Blume–Emery–Griffiths model on the body-centred tetragonal lattice, with J₁, J₂, J₄, K₁, h and D

The infinite body-centred tetragonal lattice consists of the integer points (x, y, z) with all three coordinates even or all odd, with metric R² = x² + y² + 3z². Each site has a spin S = 0 or ±1, and H = Σ J SᵢSⱼ + Σ K Sᵢ²Sⱼ² + Σ D Sᵢ² − Σ h Sᵢ, counting each pair once, with couplings labelled by symmetry class.

class | R² | example | pairs per site
1 | 4 | (0,0,0) to (2,0,0) | 2
2 | 5 | (0,0,0) to (1,1,1) | 4
4 | 12 | (0,0,0) to (0,0,2) | 1

Bound the ground-state energy per site, E₀, for (J₁, J₂, J₄, K₁, h, D) = (4, −2, 1, −2, 1, 1), (4, −4, 1, 2, 4, 4), (12, 5, 4, −10, 72, 3) and (4, 4, 1, 1, 45, 6).

With spatial averages M = ⟨S⟩, Q = ⟨S²⟩, C = ⟨SᵢSⱼ⟩ and X = ⟨Sᵢ²Sⱼ²⟩, the energy per site is E = 2J₁C₁ + 4J₂C₂ + J₄C₄ + 2K₁X₁ − hM + DQ. An inequality that holds in every state of a small cluster can be averaged over all the cluster's symmetry images. That makes it a linear constraint on these moments in any configuration, periodic or not. Below, a, b, c, … are the values on a cluster's sites, in order, and brackets give the classes of their pairs. Each step adds a constraint that the last optimum violates, and minimizes E again. The steps were picked from a wider search, with the final certificate known.

For (4, −2, 1, −2, 1, 1), E = −M + Q + 8C₁ − 8C₂ + C₄ − 4X₁. Term by term, E ≥ −22 at the moments (M, Q, C₁, C₂, C₄, X₁) = (1, 0, −1, 1, −1, 1).
On the site a (0,0,0), the integer N = a has ⟨N⟩ = M and ⟨N²⟩ = Q, so N(N−1) ≥ 0 gives L₁ = −M + Q ≥ 0. It was −1 at the last optimum; now linear programming gives E ≥ −21 at (1, 1, −1, 1, −1, 1).
On (0,0,0), (2,0,0) [in class 1], (a+b)(a+b−1) ≥ 0 gives L₂ = −M + Q + C₁ ≥ 0. It was −1; now E ≥ −20 at (0, 1, −1, 1, −1, 1).
On the triangle a (0,0,0), b (2,0,0), c (1,1,1) [ab in class 1; ac, bc in 2], (2a+2b−c)(2a+2b−c−1) ≥ 0 gives L₃ = −3M + 9Q + 8C₁ − 8C₂ ≥ 0. It was −7; now E ≥ −15 at (−1, 1, −1, 1/2, −1, 1).
On the sites of L₃, (3a+3b−c)(3a+3b−c+1) ≥ 0 gives L₄ = 5M + 19Q + 18C₁ − 12C₂ ≥ 0. It was −10; now E ≥ −649/47 at (−19/47, 1, −13/47, 1, −1, 1).
On (0,0,0), (1,1,1), (0,0,2) [ab, bc in 2; ac in 4], (2a−b+2c)(2a−b+2c+1) ≥ 0 gives L₅ = 3M + 9Q − 8C₂ + 8C₄ ≥ 0. It was −386/47; now E ≥ −1603/124 at (1/31, 1, −30/31, 9/62, −123/124, 1).
On (0,0,0), (0,0,2) [in class 4], (a+b)(a+b−1) ≥ 0 gives L₆ = −M + Q + C₄ ≥ 0. It was −3/124; now E ≥ −517/40 at (1/40, 1, −153/160, 51/320, −39/40, 1).
On the sites of L₅, (3a−b+3c)(3a−b+3c−1) ≥ 0 gives L₇ = −5M + 19Q − 12C₂ + 18C₄ ≥ 0. It was −47/80; now E ≥ −155/12 at (0, 1, −11/12, 5/24, −11/12, 1).
On the sites of L₃, a² + b² + ab − ac − bc − a²b² ≥ 0 in all 3³ states, so L₈ = 2Q + C₁ − 2C₂ − X₁ ≥ 0. It was −1/3; now E ≥ −12 at (0, 1, −1, 1/12, −1, 5/6).
The certificate is E + 12 = L₂ + 4L₈ + 8(1 − Q) + 3(1 + C₁) + (1 + C₄), in which no term is negative. From above, a search of periodic cells suggests S = −1 where x + y + z ≡ 0, 1 mod 4; otherwise S = +1 (4-site cell). Per cell SᵢSⱼ sums to −8 over 8, 0 over 16 and −4 over 4 pairs, and the moments are (0, 1, −1, 0, −1, 1), so E₀ = −12.
Relative to the ordering energy (a uniformly random configuration’s energy minus this one’s), −10/9 + 12 = 98/9, the gap went 92%, 83%, 73%, 28%, 17%, 8.5%, 8.5%, 8.4%, 0, and dropping one constraint reopens it to 8.4% (L₈). Dropping just L₂ costs nothing. The simpler choice of S = −1 where x − y ≡ 0 mod 4; otherwise S = +1 (2-site cell) has moments (0, 1, −1, 0, 1, 1), so the certificate's nonzero term is 1 + C₄ = 2, and it lies 2 above the lower bound.

For (4, −4, 1, 2, 4, 4), E = −4M + 4Q + 8C₁ − 16C₂ + C₄ + 4X₁. With L₁ to L₈, E ≥ −14 at (1, 1, 1/4, 1, 0, 0).
On the tetrahedron a (0,0,0), b (2,0,0), c (1,−1,1), d (1,1,1) [ab, cd in 1; ac, ad, bc, bd in 2], N = a+b−c−d has ⟨N⟩ = 0 and ⟨N²⟩ = 4Q + 4C₁ − 8C₂, so N(N−1) ≥ 0 gives L₉ = Q + C₁ − 2C₂ ≥ 0. It was −3/4; now E ≥ −8 at (1, 1, 0, 1/2, 0, 0).
On the sites of L₂, −a² − b² + a²b² ≥ −1 in all 3² states, so L₁₀ = 1 − 2Q + X₁ ≥ 0. It was −1; now E ≥ −4 at (1, 1, 0, 1/2, 0, 1).
The certificate is E + 4 = 3L₁ + L₆ + 8L₉ + 4L₁₀. Take S = +1 where x + y + z ≡ 0, 1 mod 4; otherwise S = 0 (4-site cell). Per cell SᵢSⱼ sums to 0 over 8, 4 over 16 and 0 over 4 pairs, and the moments are (1/2, 1/2, 0, 1/4, 0, 0), so E₀ = −4.
Relative to the ordering energy, 40/9 + 4 = 76/9, the gap went 118%, 47%, 0, and dropping one constraint reopens it to 18% (L₁), 5.3% (L₆), 47% (L₉) or 47% (L₁₀). The simpler choice of S = +1 where x − y ≡ 0 mod 4; otherwise S = 0 (2-site cell) has moments (1/2, 1/2, 0, 1/4, 1/2, 0), so the certificate's nonzero term is L₆ = 1/2, and it lies 1/2 above the lower bound.

For (12, 5, 4, −10, 72, 3), E = −72M + 3Q + 24C₁ + 20C₂ + 4C₄ − 20X₁. With L₁ to L₁₀, E ≥ −109 at (1, 1, 0, −1, 0, 1).
On the sites of L₂, (a+b−1)(a+b−2) ≥ 0 gives L₁₁ = 1 − 3M + Q + C₁ ≥ 0. It was −1; now E ≥ −87 at (1/2, 1, −1/2, −1, −1/2, 1).
On (0,0,0), (1,1,1) [in class 2], (a+b)(a+b−1) ≥ 0 gives L₁₂ = −M + Q + C₂ ≥ 0. It was −1/2; now E ≥ −77 at (1/2, 1, −1/2, −1/2, −1/2, 1).
On the sites of L₂, −a − b + a² + b² + ab − a²b² ≥ 0 in all 3² states, so L₁₃ = −2M + 2Q + C₁ − X₁ ≥ 0. It was −1/2; now E ≥ −65 at (1, 1, 1, 0, 0, 1).
On the sites of L₁₂, −a − b + ab ≥ −1 in all 3² states, so L₁₄ = 1 − 2M + C₂ ≥ 0. It was −1, but (0, 1, −1, −1, −1, 1) still reaches −65.
On the tetrahedron a (1,1,−1), b (0,0,0), c (2,0,0), d (1,1,1) [bc in 1; ab, ac, bd, cd in 2; ad in 4], N = a+b+c+d has ⟨N⟩ = 4M and ⟨N²⟩ = 4Q + 2C₁ + 8C₂ + 2C₄, so (N−1)(N−2) ≥ 0 gives L₁₅ = 1 − 6M + 2Q + C₁ + 4C₂ + C₄ ≥ 0. It was −3; now E ≥ −53 at (3/5, 1, 1/5, 1/5, −2/5, 1).
The certificate is E + 53 = 20L₁₃ + 4L₁₄ + 4L₁₅ + 45(1 − Q). Take S = −1 where x + y + z ≡ 0 mod 4; otherwise S = +1 (4-site cell). Per cell SᵢSⱼ sums to 0 over 8, 0 over 16 and 0 over 4 pairs, and the moments are (1/2, 1, 0, 0, 0, 1), so E₀ = −53.
Relative to the ordering energy, −62/9 + 53 = 415/9, the gap went 121%, 74%, 52%, 26%, 26%, 0, and dropping one constraint reopens it to 22% (L₁₃), 6.5% (L₁₄) or 26% (L₁₅). The simpler choice of S = +1 everywhere has moments (1, 1, 1, 1, 1, 1), so the certificate's nonzero term is L₁₅ = 3, and it lies 4·3 = 12 above the lower bound.

For (4, 4, 1, 1, 45, 6), E = −45M + 6Q + 8C₁ + 16C₂ + C₄ + 2X₁. With L₁ to L₁₅, E ≥ −37/2 at (1/2, 1/2, 0, 0, 1, 0).
On the sites of L₉, N = a+b+c+d has ⟨N⟩ = 4M and ⟨N²⟩ = 4Q + 4C₁ + 8C₂, so (N−2)(N−3) ≥ 0 gives L₁₆ = 3 − 10M + 2Q + 2C₁ + 4C₂ ≥ 0. It was −1; now E ≥ −65/4 at (3/4, 3/4, 1/2, 1/2, 0, 1/2).
On the sites of L₆, (a+b−1)(a+b−2) ≥ 0 gives L₁₇ = 1 − 3M + Q + C₄ ≥ 0. It was −1/2; now E ≥ −63/4 at (3/4, 3/4, 1/2, 1/2, 1/2, 1/2).
The certificate is E + 63/4 = L₁ + 2L₁₀ + (1/2)L₁₁ + L₁₄ + (15/4)L₁₆ + L₁₇. Take S = 0 where x + y + z ≡ 0 mod 4; otherwise S = +1 (4-site cell). Per cell SᵢSⱼ sums to 4 over 8, 8 over 16 and 2 over 4 pairs, which matches the optimum, so E₀ = −63/4.
Relative to the ordering energy, 44/9 + 63/4 = 743/36, the gap went 13%, 2.4%, 0, and dropping one constraint reopens it to 1.2% (L₁), 8.5% (L₁₀), 1.2% (L₁₄), 13% (L₁₆) or 2.4% (L₁₇). Dropping just L₁₁ costs nothing. For general couplings the multipliers are 4K₁ + D − 2J₁ − J₄ on L₁, 2K₁ on L₁₀, (h − 8J₂ − 2J₄ − 4K₁ − D)/2 on L₁₁, h − 4J₁ − 4J₂ − 2J₄ − 4K₁ − D on L₁₄, (4J₁ + 8J₂ + 2J₄ + 4K₁ − h + D)/4 on L₁₆ and J₄ on L₁₇. Varying h alone, the proof holds for 44 ≤ h ≤ 60. Below 44 the structure is beaten by S = +1 where x + y + z ≡ 0, 1 mod 4; otherwise S = 0 (4-site cell), with moments (1/2, 1/2, 0, 1/4, 0, 0). Above 60 it is beaten by S = +1 everywhere, with moments (1, 1, 1, 1, 1, 1).

The searches whose results were kept took 0.5 s.